Two qubits with XY exchange, and one mode with transverse coupling

With Pauli matrices X, Y, Z and an untruncated oscillator a, in units of a's quantum,
H = 1.5(Z₁ + Z₂) − 0.5(X₁X₂ + Y₁Y₂) + a†a + 0.6(X₁ + X₂)(a + a†).
Bound the ground energy E from below, by sums of squares and by constraints on the ground state's moments.

Bounds are rounded outwards (lower ones down, upper ones up). Gaps and percentages come from the printed numbers, unless stated otherwise.

H is real and commutes with Z₁Z₂(−1)^(a†a) and the relabelling (2 → 1, 1 → 2). A Ritz state with up to 12 quanta gives E ≤ −3.33882252, which is S ≈ 0.339 below the uncoupled level at −3.000. Dropping the square A†A with A = 0.6(X₁ + X₂) + a leaves −0.72 + 1.5(Z₁ + Z₂) − 1.22X₁X₂ − 0.5Y₁Y₂, so E ≥ −3.8052, a gap of 1.4 S.

Any other squares A†A may be dropped too, if what remains acts on the qubits alone. Letting A combine a, a† and qubit operators of the same symmetry gives −3.3798, closing 91% of that gap. Further terms in A, the best pair first, with the runners-up in brackets:
X₁X₂a and X₁X₂a†: −3.3420, 99% closed (in their place, the pair with Z₁Z₂a would reach about −3.3497 and that with Y₁Y₂a −3.3546).
Y₁Y₂a and Y₁Y₂a†: −3.3401, 99.7% closed (in their place, the pair with Z₁Z₂a would reach about −3.3401 and that with (Z₁a + Z₂a) −3.3420).

Pruned and rounded, such a certificate is H = R + Σ Qᵢⱼvᵢ†vⱼ, with Q positive semidefinite and given by its lower triangle:
v = (X₁ + X₂, i(Y₁ + Y₂), X₁Z₂ + Z₁X₂, i(Y₁Z₂ + Z₁Y₂), a, a†, X₁X₂a, X₁X₂a†),
Q = [0.477; −0.266, 0.264; 0.266, −0.106, 0.264; −0.142, 0.109, −0.109, 0.068; 0.254, −0.122, 0.042, −0.026, 0.391; 0.046, −0.122, −0.042, −0.026, 0, 0.109; 0.254, −0.042, 0.122, −0.026, 0.088, 0, 0.391; 0.046, 0.042, 0.122, −0.026, 0, −0.088, 0, 0.109].
Expanding reproduces H's terms with oscillators, here up to adjoints and relabelling:
X₁a: 0.254 + 0.046 + 0.254 + 0.046 = 0.6
a†a: 0.391 + 0.109 + 0.391 + 0.109 = 1
iY₁a: 0.122 − 0.122 + 0.122 − 0.122 = 0
X₁Z₂a: 0.042 − 0.042 + 0.042 − 0.042 = 0
iY₁Z₂a: 0.026 − 0.026 + 0.026 − 0.026 = 0
X₁X₂a†a: 2·0.088 − 2·0.088 = 0
What remains is R = −2.364 − 0.99X₁X₂ − 0.988Y₁Y₂ − 0.992Z₁Z₂, whose lowest eigenvalue gives E ≥ −3.358. This short version closes 96% of the first gap.

Allowing every A that is linear in the oscillator is the same as minimizing ⟨H⟩ over moments of degree 2 with all ⟨A†A⟩ ≥ 0, and gives −3.33903. An eigenstate also has ⟨[H, O]⟩ = 0, which that optimum violates. Of the most violated cases, these four gain most, with shares from unrounded bounds:
[H, X₁X₂a²] = −1.2(X₁a + X₂a) − 2X₁X₂a² + 3i(X₁Y₂a² + Y₁X₂a²) has the mean 0.0076. Imposed alone, it closes 1.3% of what is left.
[H, X₁a] = −0.6 − 0.6X₁X₂ − X₁a + 3iY₁a + iZ₁Y₂a has the mean 0.0018. Imposed alone, it closes 1.3% of what is left.
[H, iY₁Z₂a] = 0.6(Y₁Y₂ − Z₁Z₂) + X₂a + 3X₁Z₂a − iY₁Z₂a + 1.2(Y₁Y₂a² + Y₁Y₂a†a − Z₁Z₂a² − Z₁Z₂a†a) has the mean 0.0018. Imposed alone, it closes under 1% of what is left.
[H, X₁Z₂a] = −0.6Z₂ − 0.6iX₁Y₂ + iY₂a − X₁Z₂a + 3iY₁Z₂a − 1.2i(X₁Y₂a² + X₁Y₂a†a) has the mean −3.0e-4. Imposed alone, it closes under 1% of what is left.
A ground state has ⟨O†[H, O]⟩ ≥ 0 as well, since O cannot lower its energy. One case limits the fourth moment:
O = a²: ⟨1.2(X₁a†²a + X₂a†²a) + 2a†²a²⟩ ≤ 0.

In the table O runs over the products whose commutator fits the degree, and ⟨Oᵢ†[H, Oⱼ]⟩ is a positive matrix.
constraints | moments | lower bound | gap/S | time
degree 2: squares | 19 | −3.33903 | 6.1e-4 | 20 ms
and [H, O] | 19 | −3.33893 | 3.2e-4 | 20 ms
and O†[H, O] | 19 | −3.33893 | 3.2e-4 | 50 ms
degree 4: squares alone | 44 | −3.33903 | 6.1e-4 | 40 ms
and O†[H, O] for O = a² | 44 | −3.338839 | 4.9e-5 | 30 ms
and [H, O] | 44 | −3.338836 | 4.0e-5 | 40 ms
and O†[H, O] | 44 | −3.33882267* | 4.4e-7 | 0.1 s
*Proved, but the solver was too inaccurate to tell whether these constraints give more.
Squares of degree 4 alone gain nothing, as their quartic terms cannot cancel. The solver's residuals are bounded with the ground state's ‖aᵏψ‖ ≤ 1.2ᵏ, which follows from taking those powers for O. Maximizing ⟨H⟩ under the last row's constraints gives E ≤ −3.3388223 with no trial state.

With ⟨H⟩ held below the Ritz bound, the sixth row encloses these moments of the equal mixture of ground states:
moment | first row's optimum (uncertified) | proved
⟨Z₁⟩ | −0.845 | [−0.8454, −0.8452]
⟨X₁X₂⟩ | 0.262 | [0.2615, 0.2618]
⟨Y₁Y₂⟩ | 0.017 | [0.0162, 0.0163]
⟨X₁a⟩ | −0.411 | [−0.4106, −0.4103]
⟨a²⟩ | 0.493 | [0.4924, 0.4927]
⟨a†a⟩ | 0.322 | [0.3211, 0.3214]